Band minimum with Raman-type spin–orbit coupling, in a rectangular lattice with plane group pm

A spin-½ particle in the infinite plane has H = p² + 1.5 p₁σy + 0.6 σz + V, where p₁ and p₂ are the components of −i∇ along ∇x and across it (on the side of ∇y), and

V = −0.3 C₁ + 0.2 C₂ − 0.4 C₃
C₁ = cos x
C₂ = sin y
C₃ = cos x cos y

The coordinates are the phases bᵢ·r of the cell's reciprocal basis, so ∇² = ∂x² + 2∂y², with energies in units of ħ²b₁²/2m. Reciprocal vectors G = (h, j) have integer entries, and |G|² = h² + 2j². Bound its least energy E₁ over all Bloch vectors. Γ is the point k = 0.

Bounds are rounded outwards (lower ones down, upper ones up), and squared distances are rounded up. Percentages come from the printed numbers.

Term by term V ≥ −(0.3×1 + 0.2×1 + 0.4×1) = −0.9, and subdividing the cell proves V ≥ v = −0.748. First bound E₀, the least energy of p² + V, whose eigenfunction is positive and so fully symmetric.

function | t = p² | mean square
f₁ = 1 | 0 | 1
f₂ = cos x | 1 | 1/2
f₃ = cos y | 2 | 1/2
f₄ = sin y | 2 | 1/2
f₅ = cos x cos y | 3 | 1/4
f₆ = cos x sin y | 3 | 1/4
f₇ = cos 2x | 4 | 1/2
f₈ = cos 2x cos y | 6 | 1/4

C₁f₁ = f₂
C₂f₁ = f₄
C₃f₁ = f₅
Vf₁ = −0.3 f₂ + 0.2 f₄ − 0.4 f₅
C₁f₂ = (1/2) f₁ + (1/2) f₇
C₂f₂ = f₆
C₃f₂ = (1/2) f₃ + (1/2) f₈
Vf₂ = −0.15 f₁ − 0.2 f₃ + 0.2 f₆ − 0.15 f₇ − 0.2 f₈

Orthogonal to f₁ and f₂, p² + V ≥ t + v ≥ 2 − 0.748 = 1.252. So E = −0.077 is a lower bound if the Schur complement of p² + V − E on f₁ and f₂ is nonnegative. Each other function lowers that by at most the product of its couplings over t + v − E, which leaves [[a, b], [b, c]], with
a = 0.077 − 0.02/1.329 − 0.04/2.329 ≥ 0.0447
c = 0.5385 − 0.02/1.329 − 0.01/2.329 − 0.01125/3.329 − 0.01/5.329 ≥ 0.5139
b = −0.15
As a > 0 and ac ≥ b², E₀ ≥ −0.077. From above, f₁ + u f₂ has energy (−0.3 u + 0.5 u²)/(1 + 0.5 u²), and u = 0.29 gives E₀ ≤ −0.043. More functions give −0.0677 ≤ E₀ ≤ −0.0676.

Without V the least energy is min [p² − √(2.25 p² + 0.36)] = −0.7225, so E₁ ≥ −1.471. Multiplying the minimizing spinor plane wave by that eigenfunction gives E₁ ≤ E₀ − 0.7225 ≤ −0.790. Completing squares, H = (p₁ + 0.75σy)² + p₂² − 0.5625 + 0.6σz + V. A gauge field, even a matrix one, can't bring the kinetic energy below that of the spinor's modulus, so this diamagnetic inequality gives E₁ ≥ E₀ − 0.5625 − 0.6 ≥ −1.231. Or give a share s of p² to the spin terms and the rest to V, and add the two parts' least energies. These rows include the best of s = 0.1, 0.2, …, 0.9:

s | spin part ≥ | lattice part ≥ | E₁ ≥
0.6 | −1.034 | −0.160 | −1.194
0.8 | −0.832 | −0.272 | −1.104

V's symmetries, with the spin turned to match and time reversed for each reflection, leave 1/2 of the zone, a quadrilateral with corners X = (1/2, 0), X′ = (−1/2, 0), S = (1/2, 1/2) and S′ = (−1/2, 1/2). Keep 86 spinor waves, and use H ≥ p² − 1.5 |p| − 1.348 on the rest, with |p| ≥ |G| − max |k|, in a Schur complement at energy 0.8, to get a lower matrix. Cut the domain into cells, and let μ be the lower matrix's least eigenvalue at k, which is at most the lowest band there. For any point c, μ − |k − c|² is concave in k, so its least value at the corners bounds the whole cell. With rounded entries, eight triangles give E₁ ≥ −0.912:

corners | μ there | c | squared distance to c | least difference
(−1/4, 0), X′, (−1/4, 1/8) | −0.850, −0.867, −0.820 | (−0.41, 0) | 0.026, 0.009, 0.057 | −0.877
(0, 0), (−1/4, 0), (−1/4, 1/8) | −0.822, −0.850, −0.820 | (−0.18, 0) | 0.033, 0.005, 0.037 | −0.857
(0, 0), (−1/4, 1/8), (0, 1/4) | −0.822, −0.820, −0.706 | (−0.12, 0.06) | 0.022, 0.026, 0.087 | −0.846
(0, 1/4), X′, S′ | −0.706, −0.867, −0.499 | (−0.36, 0.07) | 0.195, 0.030, 0.390 | −0.901
(0, 1/4), S, S′ | −0.706, −0.499, −0.499 | (0, 0.42) | 0.058, 0.263, 0.263 | −0.764
(1/4, 1/8), (0, 0), (0, 1/4) | −0.820, −0.822, −0.706 | (0.12, 0.06) | 0.026, 0.022, 0.087 | −0.846
X, (0, 0), (1/4, 1/8) | −0.867, −0.822, −0.820 | (0.29, 0) | 0.045, 0.085, 0.033 | −0.912
X, S, (0, 1/4) | −0.867, −0.499, −0.706 | (0.36, 0.07) | 0.030, 0.390, 0.195 | −0.901

Ritz's value at X gives E₁ ≤ −0.866174. The slack is the distance to the best upper bound, as a share of E₀ − E₁ ≈ 0.799. Now bisect the worst cell repeatedly, each half keeping its parent's bound if that is better. Here the corner values and distances aren't rounded.

method | E₁ ≥ | slack | time
diamagnetic | −1.231 | 46% | –
sharing, s = 0.8 | −1.104 | 30% | –
two triangles | −1.125 | 32% | 14 ms
eight triangles | −0.909 | 5.4% | 81 ms
30 triangles | −0.86672 | 0.068% | 0.3 s
120 triangles | −0.866175 | 0.00013% | 1.3 s

So −0.866175 ≤ E₁ ≤ −0.866174. At Γ the band is at least −0.822, so the minimum isn't there. The spin terms gain between 1.10 and 1.11 times what they do without V. At other couplings:

spin–orbit terms times | E₀ − E₁ | without V | a near-best k
0.5 | [0.613, 0.614] | 0.600 | (0, 0)
1 | [0.798, 0.799] | 0.723 | (0.50, 0)
1.5 | [1.351, 1.352] | 1.337 | (0, 0)